Certified correlations of a spin-½ Heisenberg strip with five sites, one triangle and one hexagon per cell

Each cell n ∈ ℤ has spins aₙ, bₙ, cₙ, dₙ and fₙ of length ½ (ħ = 1), and

H = Σₙ [−aₙ·bₙ − bₙ·cₙ − aₙ·cₙ + bₙ·dₙ + dₙ·bₙ₊₁ − cₙ·fₙ − fₙ·aₙ₊₁].

Bound the mean of O = cₙ·dₙ, averaged over n, in every ground state, and then other correlations.

Bounds, including those on probabilities, are rounded outwards (lower ones down, upper ones up). Widths and probabilities come from the printed bounds.

The spectrum of O runs from −0.75 to 0.25. A matrix-product state of bond dimension χ = 48 has energy at most U = −2.0002 per cell. A ground state of H is a trial state for H + tΣₙO, so if that operator's energy is at least L(t), then t⟨O⟩ ≥ L(t) − U.

For t = 1, that operator is the sum of the translates of

K = −a₂·b₂ + 0.48 b₁·c₁ − 1.48 b₂·c₂ − a₂·c₂ + 0.64 b₁·d₁ + 0.36 b₂·d₂ + d₁·b₂ − c₁·f₁ − f₁·a₂ + 0.82 c₁·d₁ + 0.18 c₂·d₂.

The lowest sectors of K begin at −2.391 for total spin 1, −2.389 for 2 and −2.066 for 3. So ⟨O⟩ ≥ (−2.391 + 2.0002)/1 ≥ −0.391.

For t = −1, take

K = −a₂·b₂ − b₂·c₂ − a₂·c₂ + b₂·d₂ + d₁·b₂ − c₁·f₁ − f₁·a₂ − 0.35 c₁·d₁ − 0.65 c₂·d₂.

The sectors of K begin at −1.743 for total spin ½, −1.905 for 3/2, −1.9341 for 5/2 and −1 for 7/2. So ⟨O⟩ ≤ (−1.935 + 2.0002)/(−1) ≤ −0.065.

Averaged over translations, any state's density matrix on the consecutive sites b₁, c₁, d₁, f₁, a₂, b₂, c₂, d₂, f₂, a₃, b₃ (written b₁…b₃) has equal marginals on its first and last six spins. Minimizing the energy over all such matrices, at round values of t picked with hindsight from the optimization below, gives:

t | L(t) | ⟨O⟩
−1 | −1.887 | ≤ −0.113
−0.5 | −1.921 | ≤ −0.158
−0.2 | −1.9709 | ≤ −0.146
0.2 | −2.0689 | ≥ −0.344
0.5 | −2.163 | ≥ −0.326
1 | −2.351 | ≥ −0.351

With t optimized for each side, and shown rounded, the interval closes as follows. Each row rests on separate certificates, which are not printed. Widths are fractions of the operator's spectral range.

best cluster tried of each length, by L(0) | L(0) | best t (lower, upper) | ⟨O⟩ | width | time
c₁…d₂ | −2.117 | 1.429, −0.846 | −0.478 to −0.095 | 38% | 0.06 s
b₁…d₂ | −2.051 | 0.765, −0.71 | −0.385 to −0.105 | 28% | 0.09 s
a₁…d₂ | −2.037 | 0.64, −0.60 | −0.350 to −0.114 | 24% | 0.2 s
a₁…f₂ | −2.033 | 0.594, −0.57 | −0.344 to −0.120 | 22% | 0.4 s
b₁…b₃ | −2.016 | 0.417, −0.37 | −0.323 to −0.164 | 16% | 2 s

Without any U, b₁…b₃ allows −0.75 to 0.25; with U = −1.74999 (χ = 1), −0.538 to 0.104; with U = −1.978 (χ = 2), −0.364 to −0.116.

The same method bounds other means. The last two columns, from the density matrix that gives L(0) and from the trial state, are uncertified.

operator | spectral range | proved on b₁…b₃ | width | at L(0) | trial state
aₙ·bₙ | 1 | 0.186 to 0.241 | 5.5% | 0.220 | 0.220
aₙ·cₙ | 1 | 0.235 to 0.25 | 1.5% | 0.250 | 0.250
bₙ·dₙ | 1 | −0.507 to −0.317 | 19% | −0.415 | −0.407
cₙ·fₙ | 1 | 0.232 to 0.25 | 1.8% | 0.248 | 0.248
cₙ·dₙ | 1 | −0.323 to −0.164 | 16% | −0.246 | −0.249
dₙ·fₙ | 1 | −0.295 to −0.119 | 18% | −0.208 | −0.216
fₙ·bₙ₊₁ | 1 | 0.154 to 0.234 | 8.0% | 0.203 | 0.205
aₙ·dₙ | 1 | −0.339 to −0.171 | 17% | −0.263 | −0.246
cₙ·aₙ₊₁ | 1 | 0.222 to 0.25 | 2.8% | 0.247 | 0.247

These averages over n have consequences. The spins bₙ and dₙ are entangled for at least some n, as −0.317 < −0.25, the limit for separable states, and form a singlet with mean probability 56.7 to 75.7%.